Bose–Hubbard model on the trellis lattice at fixed chemical potential: moment bootstrap

Each site of the infinite trellis lattice (the 3.3.3.4.4 tiling, of ladders joined by zigzag bonds) holds any number of bosons, n = b†b. A site has 2 leg bonds, 1 rung bond and 2 zigzag bonds.
H = −Σ_leg (b_i†b_j + h.c.) − ½ Σ_rung (b_i†b_j + h.c.) − 2 Σ_zigzag (b_i†b_j + h.c.) + 15 Σ n_i(n_i − 1) − 29 Σ n_i.
Bound e, the lowest energy per site over all particle numbers.

Bounds and proved ranges are rounded outwards (lower ends down, upper ends up). Gaps come from the rounded bounds.

For a first lower bound, dropping (b_i − b_j)†(b_i − b_j) ≥ 0 from every bond leaves 15n(n − 1) − (71/2)n on each site. For n = 0, 1, 2, … this convex function starts 0, −71/2, −41, −33/2, 38, so e ≥ −41.

Trial states give the upper bounds −33.27 from a mean-field product with ⟨n⟩ = 1.56 and |⟨b⟩| = 0.99; −33.52 from a product of clusters of 4 sites.

The bootstrap works with the moments of a large periodic lattice's ground state, which stays a ground state when averaged over the space group, complex conjugation and the global phase. Let 1 be a neighbour of site 0 across a leg bond, 2 be a neighbour across a rung bond and 3 be a neighbour across a zigzag bond, and average over the choices. Then
e = −29⟨n⟩ + 15⟨b†²b²⟩ − 2⟨b₀†b₁⟩ − ½⟨b₀†b₂⟩ − 4⟨b₀†b₃⟩.
Minimizing this under constraints that the ground state obeys gives a lower bound. For any operators O, the matrix ⟨O†O′⟩ is positive (positivity), and ⟨[H, O]⟩ = 0 (stationarity). As no O can lower the energy, the matrix G(O, O′) = ½⟨O†[H, O′] + O′†[H, O]⟩ is positive too (stability). For example,
G(b, b) = 29⟨n⟩ − 30⟨b†²b²⟩ + 2⟨b₀†b₁⟩ + ½⟨b₀†b₂⟩ + 4⟨b₀†b₃⟩
G(b†, b†) = −29 + 31⟨n⟩ + 30⟨b†²b²⟩ − 2⟨b₀†b₁⟩ − ½⟨b₀†b₂⟩ − 4⟨b₀†b₃⟩
G(n, n) = 2⟨b₀†b₁⟩ + ½⟨b₀†b₂⟩ + 4⟨b₀†b₃⟩
G(b², b²) = 28⟨b†²b²⟩ − 60⟨b†³b³⟩ + 4⟨b₀†²b₀b₁⟩ + ⟨b₀†²b₀b₂⟩ + 8⟨b₀†²b₀b₃⟩
G(b†b², b†b²) = −⟨b†²b²⟩ − 61⟨b†³b³⟩ − 30⟨b†⁴b⁴⟩ + 4⟨b₀†²b₀b₁⟩ + ⟨b₀†²b₀b₂⟩ + 8⟨b₀†²b₀b₃⟩ + 2⟨b₀†³b₀²b₁⟩ + ½⟨b₀†³b₀²b₂⟩ + 4⟨b₀†³b₀²b₃⟩
G(b†², b†²) = −56 + 248⟨n⟩ + 332⟨b†²b²⟩ + 60⟨b†³b³⟩ − 8⟨b₀†b₁⟩ − 2⟨b₀†b₂⟩ − 16⟨b₀†b₃⟩ − 4⟨b₀†²b₀b₁⟩ − ⟨b₀†²b₀b₂⟩ − 8⟨b₀†²b₀b₃⟩
G(b, b†b²) = −⟨b†²b²⟩ − 30⟨b†³b³⟩ + 2⟨b₀†²b₀b₁⟩ + ½⟨b₀†²b₀b₂⟩ + 4⟨b₀†²b₀b₃⟩

The first rung is positivity for the operators 1, b₀², b₀³, and b, b† and n on site 0 and its 5 neighbours. Later rungs add stationarity and stability, which grow with the moments in use, and these groups of operators with their adjoints (not counting any that the first rung has):
hops (10 operators): b_i†b_j, n_j on bonds at site 0
far (20 operators): b within two steps
cubics (52 operators): b_i, n_i b_i, n_i b_j, b_i†b_j² on the hops' bonds
pairs (21 operators): b_i², b_i b_j there
quartics (31 operators): b_i†²b_i², b_i†²b_i b_j, n_i n_j there
integers: ⟨O†(n₀ − m)(n₀ − m − 1)O′⟩ is positive, for m = 0…3 and O of degree 2 or less
Each dual certificate is checked in interval arithmetic. Its residual is controlled by a priori bounds ⟨b†ᵏbᵏ⟩ ≤ 2.2, 2.6, 2.0, 0.82, … for k = 1, 2, …, which follow from G(bᵏ, bᵏ) ≥ 0.

Each row keeps the earlier constraints. Where there was a choice, the first column shows the gap that each candidate would leave, and the best was taken. Gaps to −33.52 are relative to the size of the best trial state's hopping energy, which is 6.56.
gap if added | added | moments | largest matrix | e ≥ | gap | seconds (other candidates excluded)
– | first rung | 17 | 7 | −42.51 | 137% | 0.04
– | stationarity and stability | 32 | 7 | −42.51 | 137% | 0.04
hops 32%, far 137%, cubics 47%, pairs 137%, quartics 71%, integers 114% | hops | 204 | 17 | −35.59 | 32% | 0.1
far 32%, cubics 27%, pairs 29%, quartics 16%, integers 32% | quartics | 500 | 48 | −34.58 | 16% | 0.5
far 16%, cubics 16%, pairs 16%, integers 13% | integers | 500 | 48 | −34.40 | 13% | 0.8
far 13%, cubics 13%, pairs 13% | cubics | 1339 | 48 | −34.35 | 13% | 5
far 11%, pairs 13% | far | 1755 | 48 | −34.24 | 11% | 9
– | pairs | 1755 | 48 | −34.24 | 11% | 10
The last rung has 185 stationarity equations. Its gap is 30% without stability, 17% without quartics, 16% without hops, 14% without integers, 13% without cubics, 13% without far and still 11% without stationarity or without pairs.

Some optimal moments of the first and last rungs follow. They are uncertified, and quantities at an optimum use their unrounded values. Extremizing a moment on the last rung, with the energy held below the best trial state's, proves a range for it. A dash marks a first-rung moment that isn't in e, or a range that wasn't calculated.
moment | first rung | last rung | proved range
⟨n⟩ | 1.68 | 1.60 | 1.38 to 1.78
⟨b†²b²⟩ | 1.15 | 1.28 | 0.81 to 1.66
⟨b₀†b₁⟩ | 1.68 | 1.05 | 0.66 to 1.20
⟨b₀†b₂⟩ | 1.683 | 0.974 | –
⟨b₀†b₃⟩ | 1.683 | 1.108 | –
⟨n₀n₁⟩ | – | 2.508 | –
⟨b†³b³⟩ | – | 0.206 | –
At the last optimum, G(b, b†b²)² ≤ G(b, b) G(b†b², b†b²) reads 0.791² ≤ 15.0 × 3.86. The density is strictly between 1 and 2, which excludes a Mott insulator of integer filling. In all, −34.24 ≤ e ≤ −33.52. Fitted to the last rung's moments, the operator A ≈ b₀ + 2.04n₀b₀ − 0.7 Σ_leg b_j − 0.41 Σ_rung b_j − 1.23 Σ_zigzag b_j + 0.26n₀ Σ_leg b_j + 0.15n₀ Σ_rung b_j + 0.46n₀ Σ_zigzag b_j − 0.24 Σ_leg n_j b_j − 0.18 Σ_rung n_j b_j − 0.31 Σ_zigzag n_j b_j has ⟨A†A⟩ = 0.023 before rounding, against 1.6 for its first term alone, so its square is a nearly tight constraint.

With stationarity, stability, hops, quartics and integers added, at other chemical potentials:
coefficient of Σ n | e ≥ | trial state's e | ⟨n⟩
−14 | −15.23 | −14.63 | 0.91 to 1.19
−43/2 | −23.63 | −22.95 | 1.03 to 1.51
−73/2 | −47.61 | −46.41 | 1.60 to 2.08
−44 | −62.43 | −61.17 | 1.83 to 2.32